Where are the electrons of Xe⁵⁺?

Xe⁵⁺ (indium-like xenon) has 49 electrons and a fixed nucleus, with H = Σᵢ(−½∇ᵢ² − 54/rᵢ) + W (continuum, nonrelativistic, atomic units), where W sums 1/rᵢⱼ over 1176 pairs. Let n count the electrons within R of the nucleus. Bound ⟨n⟩ in an exact ground state, of energy E, for R = 0.038, 0.14, 0.46 and 2 bohr.

Bounds are rounded outwards (lower ones down, upper ones up). The gap and percentages come from the printed numbers.

The Hartree–Fock determinant [Kr] 4d¹⁰ 5s² 5p ²P° gives E ≤ −7226. So for any number t, a lower bound L on H + tn gives, in the ground state, t⟨n⟩ ≥ L − E ≥ L + 7226. Smearing the 49 electrons to Gaussians of width s lowers their repulsion, and their difference from a screening charge (charges q shaped like exp(−r²/a²)) has a positive Coulomb energy. Dropping that square gives Onsager's inequality W ≥ Σᵢu(rᵢ) − D, with u(r) = maxₛ[Σq erf(r/√(a² + s²))/r − 1/(√(2π)s)] and D = ΣΣqq′/√(π(a² + a′²)). That leaves independent electrons, whose lowest levels we add up. At t = 0, (q, a) = (1.9, 0.029), (6.7, 0.086), (17.8, 0.24), (21.8, 0.75) gives D ≤ 2717.96 (the unrounded sum of self-energies near 49.7, 208, 527, 253 and cross terms near 158, 158, 62.3, 528, 218, 556). At a few radii, with one term for each Gaussian and the smeared electron's self-energy last, adding the terms as rounded:

r | best s | u(r) | screened charge 54 − ru
0.03 | 0.023 | 47 + 82 + 83 + 33 − 17 = 228 | 47.2
0.1 | 0.045 | 18.8 + 57.3 + 77.9 + 32.5 − 8.9 = 177.6 | 36.2
0.3 | 0.10 | 6.3 + 22.3 + 53.2 + 30.9 − 4.0 = 108.7 | 21.4
1 | 0.33 | 1.90 + 6.70 + 17.79 + 19.96 − 1.21 = 45.14 | 8.9
3 | 1.3 | 0.63 + 2.23 + 5.93 + 7.23 − 0.31 = 15.71 | 6.9

Lower bounds on the filled levels of −½∇² − 54/r + u are 1s² −1229.56, 2s² −191.79, 2p⁶ −181.75, 3s² −42.31, 3p⁶ −37.89, 3d¹⁰ −29.45, 4s² −10.13, 4p⁶ −8.49, 4d¹⁰ −5.59, 5s² −3.30, 5p −2.82, so E ≥ −4676.18 − 2717.96 ≥ −7395. That gap, 169 or 2.3% of the upper bound's size, gets divided by t, so t can't be small, while a large t distorts the atom.

The term tn is a barrier of radius R for t > 0, which bounds the count from below, and a well for t < 0, which bounds it from above. The screening is refitted each time. The table has the best t tried from a round series, and, if that gives information, a smaller and a larger one.

R | t | L | count
0.038 | 300 | −6826 | ≥ 1.3
0.038 | 700 | −6160 | ≥ 1.5
0.038 | 1500 | −5248 | ≥ 1.3
0.038 | −300 | −8027 | ≤ 2.7
0.038 | −700 | −8994 | ≤ 2.6
0.038 | −1500 | −11607 | ≤ 3.0
0.14 | 70 | −6726 | ≥ 7.1
0.14 | 150 | −6065 | ≥ 7.7
0.14 | 300 | −5253 | ≥ 6.5
0.14 | −50 | −7925 | ≤ 14.0
0.14 | −100 | −8511 | ≤ 12.9
0.14 | −200 | −9894 | ≤ 13.4
0.46 | 20 | −6844 | ≥ 19.1
0.46 | 50 | −6135 | ≥ 21.8
0.46 | 100 | −5473 | ≥ 17.5
0.46 | −15 | −7831 | ≤ 40.4
0.46 | −30 | −8310 | ≤ 36.2
0.46 | −70 | −9937 | ≤ 38.8
2 | 10 | −6954 | ≥ 27.2
2 | 20 | −6606 | ≥ 31.0
2 | 50 | −5759 | ≥ 29.3
2 | −500 | −31891 | ≤ 49.4 (no information)

For the barrier of height 150 and radius 0.14, (q, a) = (1.9, 0.03), (4.5, 0.096), (18.7, 0.26), (23.5, 0.77) gives D ≤ 2375.85 and, per electron, the lower bounds 1s² −1112.80, 2s² −123.77, 2p⁶ −99.38, 3s² −32.50, 3d¹⁰ −27.72, 3p⁶ −27.42, 4s² −8.01, 4p⁶ −6.49, 4d¹⁰ −4.98, 4f³ −2.73, so H + tn ≥ −3689.09 − 2375.85 ≥ −6065. Hence ⟨n⟩ ≥ (−6065 + 7226)/150 ≥ 7.7. Keeping the screening of t = 0 would give only 7.4.

For the well of depth 100 and radius 0.14, (q, a) = (2, 0.029), (9.4, 0.093), (15.3, 0.22), (21.5, 0.7) gives D ≤ 3072.87 and, per electron, the lower bounds 1s² −1305.10, 2s² −250.79, 2p⁶ −248.90, 3s² −43.47, 3p⁶ −38.62, 3d¹⁰ −37.17, 4s² −9.87, 4p⁶ −8.22, 4d¹⁰ −6.36, 5s² −3.25, 5p −2.78, so H + tn ≥ −5437.48 − 3072.87 ≥ −8511. Hence ⟨n⟩ ≤ (−8511 + 7226)/(−100) ≤ 12.9. Keeping the screening of t = 0 would give only 13.2.

Taking the best rows, and that the count lies between 0 and 49:

R | subshells with ⟨r⟩ < R | determinant's count | certified count | enclosed charge 54 − ⟨n⟩
0.038 | 1s | 2.0 | 1.5 to 2.6 | 51.4 to 52.5
0.14 | 1s 2s 2p | 10.0 | 7.7 to 12.9 | 41.1 to 46.3
0.46 | 1s 2s 2p 3s 3p 3d | 28.0 | 21.8 to 36.2 | 17.8 to 32.2
2 | 1s 2s 2p 3s 3p 3d 4s 4p 4d 5s 5p | 47.9 | 31.0 to 49.0 | 5.0 to 23.0

The intervals span 55%, 52%, 51% and 38% of the determinant's counts. On average at most 18.0 electrons lie beyond 2 bohr.